SU(2) electrons at fillings 1/3, 2/3 and 11/10 of graphene's N = 2 Landau level, between two metal gates

Electrons with two degenerate flavours on the infinite plane are confined to graphene's N = 2 Landau level, with ν particles per flux quantum. Lengths are in magnetic lengths ℓ, and energies in e²/ℓ. Metal planes lie at distance 1.5 on both sides. The pair potential is v(r) = Σⱼ (−1)ʲ/√(r² + 9j²), summed over all integers j, with transform v̂(k) = 2π tanh(1.5k)/k. The level's form factor is F = 1 − (3/4)x + (1/16)x², with x = k². We bound ε, the least interaction energy per particle less the uniform mean field, over all flavour states, in this projected model.

Bounds are rounded outwards: lower ones and their terms down, and upper ones (the trial states' energies) up. Gaps and percentages come from the printed numbers.

The guiding centres Rⱼ have a structure factor s = ⟨|Σⱼ exp(ik·Rⱼ)|²⟩/N ≥ 0, averaged over angles and without the mean density's peak. Write x = k² and [f] = ∫s f exp(−x/2) dx. A particle has on average aₘ = 2ν − 2(−1)ᵐ + [Lₘ] ≥ 0 partners of relative angular momentum m, with Laguerre's Lₘ(x). Swapping a pair's flavours gives −(−1)ᵐ, so the SU(2) generators' structure factor, also nonnegative, has moments [Lₘ]′ = 3 − (3/2)aₘ for even m and −3 + (1/2)aₘ for odd m. Pairs of holes can't be negative in number either, so aₘ ≥ 12 − 12/ν for odd m and 4 − 4/ν for even m. With U = (1 − (3/4)x + (1/16)x²)² v̂/(4π), ε = ε₀ + [U]/2, where ε₀ = −½∫U exp(−x/2) dx = −0.19141, rounded down. Since s ≥ 0, any W ≤ U has [W] ≤ [U], and any Y ≥ 0 has [Y] ≥ 0. A certificate is a W whose moment the constraints bound from below. Interval arithmetic proves each inequality for all x > 0.

ν = 1/3.
W = 0.0694L₀ − 0.00005L₁ + 0.04505L₂ + 0.03975L₃ + 0.02025L₄ + 0.00275L₅ = 0.17715 − 0.30405x + 0.3133x²/2 − 0.14825x³/6 + 0.034x⁴/24 − 0.00275x⁵/120 ≤ U
Y = 0.0002L₀ − 0.0001L₁ + 0.0001L₂ − 0.0001L₃ + 0.0001L₄ − 0.0001L₅ = 0.0001 + 0.0003x − 0.0006x²/2 + 0.0007x³/6 − 0.0004x⁴/24 + 0.0001x⁵/120 ≥ 0

x | 0.5 | 1 | 1.8 | 2.5 | 4 | 7.1 | 9.5 | 16.4
U | 0.2281 | 0.0442 | 0.0078 | 0.0729 | 0.2488 | 0.2586 | 0.0381 | 3.748
W | 0.0613 | 0.0064 | 0.0077 | 0.0631 | 0.2252 | 0.2583 | 0.0076 | 3.630
Y | 0.0002 | 0.0002 | 0.0002 | 0.0002 | 0.0006 | 0.0015 | 0.0046 | 0.2219

So [W] − [Y]′ = 0.1824 − 0.3543ν + 0.0697a₀ + 0.0452a₂ + 0.0398a₃ + 0.0204a₄ + 0.0028a₅, and ε ≥ −0.19141 + 0.03215 = −0.15926.

ν = 2/3. No short certificate was found that gains much.

ν = 11/10. No short certificate was found that gains much.

Upper bounds come from Hartree–Fock states with full flavours and one partly filled. Uniform occupation f of a flavour gives its particles fε₀. Each crystal starts as named and is iterated towards self-consistency, which changes its pattern where marked. Two crystals that converged poorly are left out.

State | ν = 1/3 | ν = 2/3 | ν = 11/10
uniform occupation | −0.0638 | −0.1276 | −0.1757
stripes | −0.1202 (period 5.4) | −0.1558 (period 5.4) | −0.1795 (period 6)
triangular Wigner crystal | −0.1093 | −0.1503 (of holes) | −0.1806
triangular crystal of 2-particle bubbles | −0.1299 | −0.1607 (of holes) | −0.1802 (relaxed to a honeycomb)
triangular crystal of 3-particle bubbles | −0.1079 | −0.1496 (of holes) | –

Optimized lower bounds follow, first from the pair constraints up to a given m, and last with one group of them left out.

Constraints | ν = 1/3 | ν = 2/3 | ν = 11/10 | Time
s ≥ 0 alone | −0.1915 | −0.1915 | −0.1915 | –
m ≤ 1 | −0.1915 | −0.1915 | −0.1915 | 0.04 s
m ≤ 3 | −0.1804 | −0.1915 | −0.1915 | 0.04 s
m ≤ 5 | −0.1580 | −0.1915 | −0.1915 | 0.05 s
m ≤ 7 | −0.1580 | −0.1913 | −0.1915 | 0.09 s
m ≤ 11 | −0.1578 | −0.1913 | −0.1914 | 0.2 s
m ≤ 15 | −0.1578 | −0.1913 | −0.1914 | 0.3 s
m ≤ 19 | −0.1578 | −0.1913 | −0.1914 | 0.3 s
m ≤ 19 without aₘ ≥ 0 | −0.1915 | −0.1915 | −0.1914 | –
m ≤ 19 without the flavour channel | −0.1578 | −0.1913 | −0.1914 | –
m ≤ 19 without hole pairs | – | – | −0.1915 | –

With gaps relative to the best trial energy:
At ν = 1/3, −0.1578 ≤ ε ≤ −0.1299 (21%); at maximal polarization, the pair constraints of the one partly filled flavour give ε ≥ −0.1567.
At ν = 2/3, −0.1913 ≤ ε ≤ −0.1607 (19%); at maximal polarization, the pair constraints of the one partly filled flavour give ε ≥ −0.1741.
At ν = 11/10, −0.1914 ≤ ε ≤ −0.1806 (6.0%); at maximal polarization, the pair constraints of the one partly filled flavour give ε ≥ −0.1808.

The first amplitudes at the relaxations' optima are uncertified, and 0 means under 0.0005. They're left out for ν = 2/3 and ν = 11/10.

m | 0 | 1 | 2 | 3 | 4 | 5 | 6 | 7
pseudopotential Vₘ | 0.233 | 0.115 | 0.132 | 0.104 | 0.0662 | 0.0340 | 0.0206 | 0.0133
ν = 1/3: aₘ with pair constraints | 0 | 0.67 | 0 | 0 | 0 | 0 | 1.62 | 5.20
in the best trial state | 0 | 1.04 | 0 | 0.37 | 0 | 1.08 | 0 | 1.63